N-representability conditions along a potential curve: starting from one B–C σ bond and one C–H σ bond of the molecule B1COCN1 with its C2–H8 bond stretched to 1.30 Å

We compare three geometries.
A. The molecule C₂H₆BNO (SMILES B1COCN1, with its heavy atoms numbered from the left), with its C2–H8 bond stretched from 1.09 to 1.30 Å. Bond lengths in Å: B–C2 1.59.
B. The molecule C₂H₆BNO, with its C2–H8 bond stretched from 1.09 to 1.85 Å. Bond lengths in Å: B–C2 1.59.
C. The molecule C₂H₆BNO, with its C2–H8 bond stretched from 1.09 to 2.70 Å. Bond lengths in Å: B–C2 1.59.

We keep 4 electrons in 4 localized RHF/6-31G orbitals, and freeze the other 34. Filled in the mean field: 1 = σ(B–C2), 2 = σ(C2–H8). Empty: 3 = σ*(C2–H8), 4 = σ*(B–C2).

H = Σ h_pq E_pq + ½ Σ (pq|rs)(E_pq E_rs − δ_qr E_ps), where E_pq = a_p†a_q + b_p†b_q, and a and b annihilate up and down electrons. Our bounds are for this finite model, defined by these rounded integrals, with h_pq = h_qp, (pq|rs) = (qp|rs) = (rs|pq) and all others zero. Repulsion integrals under 8 were replaced by their mean field. All energies are in millihartree. H leaves out the nuclear repulsion and the frozen electrons' energy, which change with the geometry, so only the gaps can be compared between geometries. Each integral is given at A/B/C.
h11 = −2097/−2041/−1970, h22 = −1945/−1563/−1264, h33 = −1349/−1357/−1278, h44 = −1110/−1034/−963, h12 = −132/−75/−13, h13 = −53/−46/−30, h14 = 211/185/156, h23 = −196/−213/−226, h24 = 35/27/26, h34 = 32/41/53
(11|11) = 667/674/675, (11|22) = 393/346/296, (11|33) = 408/390/377, (11|44) = 580/581/579, (22|22) = 606/478/390, (22|33) = 583/481/392, (22|44) = 366/317/269, (33|33) = 603/522/448, (33|44) = 381/357/340, (44|44) = 553/552/551
(12|12) = 21/21/21, (13|13) = 23/26/29, (14|14) = 131/131/130, (23|23) = 160/159/163, (24|24) = 15/11/9, (34|34) = 17/17/16
(11|12) = 11/0/−14, (11|14) = −52/−59/−64, (11|23) = 108/124/140, (11|24) = −22/−19/−19, (22|12) = 26/24/16, (22|13) = 26/23/15, (22|14) = −86/−63/−46, (22|23) = 0/−12/−31, (33|12) = 18/20/15, (33|13) = 20/20/16, (33|14) = −100/−91/−85, (33|23) = 0/15/37, (44|12) = 0/−8/−16, (44|13) = 0/0/−8, (44|14) = −23/−22/−21, (44|23) = 99/109/120, (44|24) = −17/−16/−18
(12|13) = 20/22/23, (12|14) = −9/−11/−11, (12|24) = −12/0/0, (12|34) = −15/−14/−13, (13|24) = −13/−11/−9, (13|34) = −17/−18/−18, (14|23) = −46/−46/−47, (14|24) = 0/−8/−9, (24|34) = 14/12/10

We want one set of conditions that bounds the energy E of the lowest singlet well at all three geometries. Which are needed where? The variational 2-RDM (two-electron reduced density matrix) lower bound, or bootstrap, is a semidefinite program. Its unknowns are the one- and two-body moments (expectation values), and it minimizes ⟨H⟩ under conditions that the true state meets. The moments that it finds, the minimizer, need not be those of any state. They can be taken real, and averaged over spin rotations. We start with the sum rules ⟨N⟩ = 4, ⟨E_pq N⟩ = 4⟨E_pq⟩ and ⟨S²⟩ = 0, and with ⟨O†O⟩ ≥ 0 for every O that removes two electrons (the P condition), adds two (Q) or moves one (G). At each step we try further conditions, going on to larger ones, up to a limit, if none gains much. We shortlist them by their results, and from that list keep the cheapest that lowers the largest gap at least nine tenths as much as the best.

For orbital 1, say, n1 = E11, m1 = 2 − n1, S1 is its spin, and z1, s1 and d1 project on zero, single and double occupation. Numbers are computed in floating point unless they are called proved. Proved bounds are rounded outwards. Unproved energies and gains can be off by 1 in their last digit, as we round them so that they add up. Working uses the printed numbers, an expectation value given without working uses the unrounded moments, and a 0 may be a small number rounded.

The upper bounds come from trial states. Their main configurations are given as the number of electrons in each orbital, with their weights rounded down.
At A, the lowest singlet eigenvector is at −5314.325, with 2200 97.7%, 2020 1.5%, 0202 0.52%, 1111 0.17%.
At B, the lowest singlet eigenvector is at −4765.567, with 2200 93.8%, 2020 5.3%, 0202 0.48%, 1111 0.20%, 2110 0.03%, 0022 0.03%.
At C, the lowest singlet eigenvector is at −4344.399, with 2200 82.7%, 2020 15.1%, 2110 1.0%, 0202 0.41%, 1111 0.22%, 2011 0.10%.

Step 1. P, Q and G leave gaps of 1.026, 1.412 and 1.682.

We look at A. We show a few of the moments, rounded, in units of 10⁻⁴. We mostly pick ones that differ a lot from the trial state's, or that a test below depends on.
moment | meaning | trial state | minimizer
d3 | σ*(C2–H8) doubly occupied | 157 | 164
m1m2 | holes in σ(B–C2) times holes in σ(C2–H8) | 23 | 56
m2n4 | holes in σ(C2–H8) times electrons in σ*(B–C2) | 24 | 55
n3n4 | electrons in σ*(C2–H8) times electrons in σ*(B–C2) | 22 | 55
S1·S3 | spin correlation of σ(B–C2) and σ*(C2–H8) | 4 | 7
E32² | a pair from σ(C2–H8) to σ*(C2–H8) | −2464 | −2514
E41² | a pair from σ(B–C2) to σ*(B–C2) | −1452 | −1528
Against the trial state, the minimizer changes the terms of H that move no electrons by +1.10. Among the others, it saves most on moving a pair from σ(B–C2) to σ*(B–C2) (−1.00), then a pair from σ(C2–H8) to σ*(C2–H8) (−0.80).
With K = n3 + n4 electrons excited, ⟨K(K − 1)⟩/⟨K⟩ would be 1 for double excitations alone. It is 1.02 in the trial state and 1.19 in the minimizer, whose excitations come in larger bunches.

To find the numbered tests, we scan thousands of simple inequalities at the minimizer, and pick a few that it breaks, favouring short ones with a large estimated gain.

(1) The spin of σ(B–C2) can couple to σ*(C2–H8) only while that holds one electron, and S1·S3 is −¾ in a singlet and ¼ in a triplet. So S1·S3 ≤ ¼ s3.
⟨¼ s3 − S1·S3⟩ = ¼(10) − 7 = −4.5, which is impossible. The trial state gives 0.1.

We look at B.
moment | meaning | trial state | minimizer
z1 | σ(B–C2) empty | 54 | 64
m1m2 | holes in σ(B–C2) times holes in σ(C2–H8) | 38 | 95
n3n4 | electrons in σ*(C2–H8) times electrons in σ*(B–C2) | 37 | 95
S1·S4 | spin correlation of σ(B–C2) and σ*(B–C2) | −10 | −11
E31E42 | electrons from σ(B–C2) to σ*(C2–H8) and from σ(C2–H8) to σ*(B–C2) | 58 | 237
Against the trial state, the minimizer changes the terms of H that move no electrons by +1.60. Among the others, it saves most on moving two electrons from σ(B–C2) and σ(C2–H8) to σ*(C2–H8) and σ*(B–C2) (−1.38), then a pair from σ(B–C2) to σ*(B–C2) (−1.04), then a pair from σ(C2–H8) to σ*(C2–H8) (−0.56).

(2) The spin of σ(B–C2) can't pair fully with σ(C2–H8) and σ*(B–C2) at once. They have spin j ≤ 1, and its product with a spin ½ is at least −(j + 1)/2. So S1·(S2 + S4) ≥ −s1.
⟨s1 + S1·S2 + S1·S4⟩ = 17 + (−11) + (−11) = −5, which is impossible. The trial state gives 0.8.

We look at C.
moment | meaning | trial state | minimizer
m1m2 | holes in σ(B–C2) times holes in σ(C2–H8) | 71 | 136
m1n4 | holes in σ(B–C2) times electrons in σ*(B–C2) | 237 | 287
n3n4 | electrons in σ*(C2–H8) times electrons in σ*(B–C2) | 81 | 145
E41² | a pair from σ(B–C2) to σ*(B–C2) | −1427 | −1536
E31E42 | electrons from σ(B–C2) to σ*(C2–H8) and from σ(C2–H8) to σ*(B–C2) | 189 | 351
Against the trial state, the minimizer changes the terms of H that move no electrons by +1.54. Among the others, it saves most on moving a pair from σ(B–C2) to σ*(B–C2) (−1.41), then two electrons from σ(B–C2) and σ(C2–H8) to σ*(C2–H8) and σ*(B–C2) (−1.28), then a pair from σ(B–C2) to σ*(C2–H8) (−0.76).

Erdahl's T2 condition is ⟨O†O + OO†⟩ ≥ 0 for any sum O of products of a creator followed by two annihilators. The three-body terms cancel.
(3) This tests the amplitude for moving two electrons from σ(B–C2) and σ*(C2–H8) to σ(C2–H8) and σ*(B–C2) with the T2 operators u = E21a4, v = E34a4 and w = E31a1, writing (u,v) for ⟨u†v + vu†⟩.
(u,u) = ⟨m1 − ½ m1m2 − ½ m1n4 + ½ m2n4 − 2 S1·S2⟩ = 158 − ½(136) − ½(287) + ½(153) − 2(−11) = 45
(v,v) = ⟨½ n3 + d4 − ½ n3n4⟩ = ½(3201) + 65 − ½(145) = 1593
(w,w) = ⟨1 − m1 − ½ n3 + z1 + ½ m1n3⟩ = 10000 − 158 − ½(3201) + 67 + ½(140) = 8378.5
(u,v) = ⟨½ E21E43⟩ = ½(528) = 264
(u,w) = ⟨−½ E31E42 − ½ E41E32⟩ = −½(351) − ½(740) = −545.5
(v,w) = ⟨½ E41²⟩ = ½(−1536) = −768
For O = 20u − 3v + w, (O,O) = 400(45) + 9(1593) + 8378.5 − 120(264) + 40(−545.5) − 6(−768) = −8176.5, which is impossible. The trial state gives 12280. Mixing in 8176.5/20456.5 ≈ 40% of the trial state would repair it, so alone it can close at most that much of the gap.

T1 is like T2, but for products of three annihilators. Braces limit O to some orbitals. Three sets in braces give the orbitals for each of O's three factors. Doublet or quartet limits O to that spin. We can ask that a few orbitals have a positive reduced density matrix, with only the electron numbers and spins that the other orbitals can complete. Its higher moments are new unknowns, shared with any other condition on those orbitals.
A condition's cost is its number of Lagrange multipliers: one for an equation or inequality, and r(r + 1)/2 for each spin block with r rows, which makes 424 for P, Q and G. Its gain is the rise in the bound when we add it and solve again.
To search for good orbitals for a type of condition, we estimate the gains of many choices at one geometry, solve with up to three of the most promising, and list the best at that geometry. Other candidates may just take the orbitals of a numbered test. In all we solve with 20 conditions, and list 10.
condition | cost | gain at A | gain at B | gain at C | largest gap
(2) alone | 1 | 0.039 | 0.113 | 0.014 | 1.668
(3) alone | 1 | 0.004 | 0.195 | 0.119 | 1.563
T1 on {2,3} | 3 | 0.000 | 0.000 | 0.000 | 1.682
(1) for every choice of orbitals | 12 | 0.053 | 0.126 | 0.014 | 1.668
(2) for every choice of orbitals | 12 | 0.053 | 0.126 | 0.014 | 1.668
density matrix of {1,3} | 15 | 0.054 | 0.118 | 0.022 | 1.660
quartet T2 on {1,2}†{2}{1,3,4} | 21 | 0.167 | 0.234 | 0.390 | 1.292
T1 on {2}{1,3}{1,2,3} | 22 | 0.150 | 0.366 | 0.336 | 1.346
(3) for every choice of orbitals | 24 | 0.005 | 0.195 | 0.119 | 1.563
quartet T2 on {1,3,4} | 45 | 0.194 | 0.354 | 0.585 | 1.097
We keep quartet T2 on {1,3,4}, and the gaps become 0.832, 1.058 and 1.097.

Step 2. The largest gap is at C.
moment | meaning | trial state | minimizer
m1m2 | holes in σ(B–C2) times holes in σ(C2–H8) | 71 | 147
m1n3 | holes in σ(B–C2) times electrons in σ*(C2–H8) | 78 | 157
n3n4 | electrons in σ*(C2–H8) times electrons in σ*(B–C2) | 81 | 148
E31E12 | electrons from σ(B–C2) to σ*(C2–H8) and from σ(C2–H8) to σ(B–C2) | −12 | −29
E41E32 | electrons from σ(B–C2) to σ*(B–C2) and from σ(C2–H8) to σ*(C2–H8) | 635 | 749

T2′ extends T2 by letting each of its two squares add its own single annihilators, on any of the same orbitals, to O.
(4) This tests the amplitude for moving an electron from σ(C2–H8) to σ*(C2–H8) with the T2′ operators u = E31a4, v = E21a4 and w = a2E21.
(u,u) = ⟨n4 + ½ m1n3 − ½ m1n4 − ½ n3n4 − 2 S1·S3⟩ = 18
(v,v) = ⟨m1 − ½ m1m2 − ½ m1n4 + ½ m2n4 − 2 S1·S2⟩ = 61
(w,w) = ⟨m2 − z2 − 2 S1·S2⟩ = 1704
(u,v) = ⟨−½ E32n4 + E31E12⟩ = −36
(u,w) = ⟨−½ E42E23⟩ = 100
(v,w) = ⟨½ E42m2 − ½ E42m1⟩ = 21
For O = 15u + 8v − w, (O,O) = 225(18) + 64(61) + 1704 + 240(−36) − 30(100) − 16(21) = −2318, which is impossible. The trial state gives 3134. So alone it can close at most 2318/5452 ≈ 43% of the gap.

We solve with 9 conditions, and list 5.
condition | cost | gain at A | gain at B | gain at C | largest gap
(4) alone | 1 | 0.000 | 0.000 | 0.010 | 1.087
quartet T2 on {1,2,4} | 45 | 0.111 | 0.135 | 0.105 | 0.992
quartet T2 on {1,2,3}†{1,4}{3,4} | 45 | 0.396 | 0.359 | 0.427 | 0.699
quartet T2 on {2,3,4} | 45 | 0.092 | 0.100 | 0.144 | 0.958
T1 on {1,2}{2,3}{2,4} | 76 | 0.427 | 0.339 | 0.392 | 0.719
We keep quartet T2 on {1,2,3}†{1,4}{3,4}, and the gaps become 0.436, 0.699 and 0.670.

Step 3. The largest gap is at B.
moment | meaning | trial state | minimizer
m1m2 | holes in σ(B–C2) times holes in σ(C2–H8) | 38 | 66
m1n3 | holes in σ(B–C2) times electrons in σ*(C2–H8) | 45 | 74
m2n4 | holes in σ(C2–H8) times electrons in σ*(B–C2) | 40 | 66
E32² | a pair from σ(C2–H8) to σ*(C2–H8) | −4513 | −4537
E41E32 | electrons from σ(B–C2) to σ*(B–C2) and from σ(C2–H8) to σ*(C2–H8) | 747 | 787

We solve with 16 conditions, and list 6.
condition | cost | gain at A | gain at B | gain at C | largest gap
density matrix of {1,3} | 15 | 0.027 | 0.000 | 0.000 | 0.699
T1 on {3}{1,2}{1,2,3} | 22 | 0.157 | 0.112 | 0.028 | 0.642
T1 on {1,2,3} | 37 | 0.175 | 0.160 | 0.055 | 0.615
quartet T2 on {1,2,3} | 45 | 0.153 | 0.098 | 0.110 | 0.601
density matrix of {1,2,3} | 78 | 0.232 | 0.269 | 0.174 | 0.496
T2′ on {3,4}†{3}{1,2} | 146 | 0.119 | 0.122 | 0.000 | 0.670
We keep the density matrix of {1,2,3}, and the gaps become 0.204, 0.430 and 0.496.

Step 4. The largest gap is at C.
moment | meaning | trial state | minimizer
m1m2 | holes in σ(B–C2) times holes in σ(C2–H8) | 71 | 113
m1n3 | holes in σ(B–C2) times electrons in σ*(C2–H8) | 78 | 125
n3n4 | electrons in σ*(C2–H8) times electrons in σ*(B–C2) | 81 | 120
E41 | an electron from σ(B–C2) to σ*(B–C2) | 338 | 330
E31E42 | electrons from σ(B–C2) to σ*(C2–H8) and from σ(C2–H8) to σ*(B–C2) | 189 | 263

We solve with 13 conditions, and list 5.
condition | cost | gain at A | gain at B | gain at C | largest gap
T1 on {1,3,4} | 37 | 0.000 | 0.005 | 0.058 | 0.438
quartet T2 on {1,2,4} | 45 | 0.009 | 0.019 | 0.049 | 0.447
density matrix of {1,2,4} | 78 | 0.020 | 0.070 | 0.224 | 0.360
quartet T2 on {1,3,4}†{1,3,4}{2,3,4} | 171 | 0.158 | 0.369 | 0.460 | 0.061
all of T1 | 220 | 0.163 | 0.378 | 0.468 | 0.052
We keep quartet T2 on {1,3,4}†{1,3,4}{2,3,4}, and the gaps become 0.046, 0.061 and 0.036.

The non-parallelity error, the largest gap less the smallest, has gone from 0.656 to 0.025. For comparison, P, Q and G would leave 0.049, 0.070 and 0.093 with all of T1 at a cost of 220, or 0.002, 0.001 and 0.000 with all of T2′ at a cost of 2928.

For the conditions that we kept, the Lagrange multipliers write H as a constant plus terms with nonnegative expectation values (a sum-of-squares certificate, too long to print). Rounding them and the trial states, checking in exact arithmetic and rounding the result outwards proves −5314.371 ≤ E(A) ≤ −5314.324, −4765.628 ≤ E(B) ≤ −4765.567 and −4344.435 ≤ E(C) ≤ −4344.398.
Evaluating the certificate in the trial state shows where the remaining gap at B is, rounded so as to add up: 0.009 in P, 0.014 in Q, 0.030 in G, 0.003 in the density matrix of {1,2,3} and 0.005 in quartet T2 on {1,3,4}†{1,3,4}{2,3,4}. The other conditions have under 0.001 each.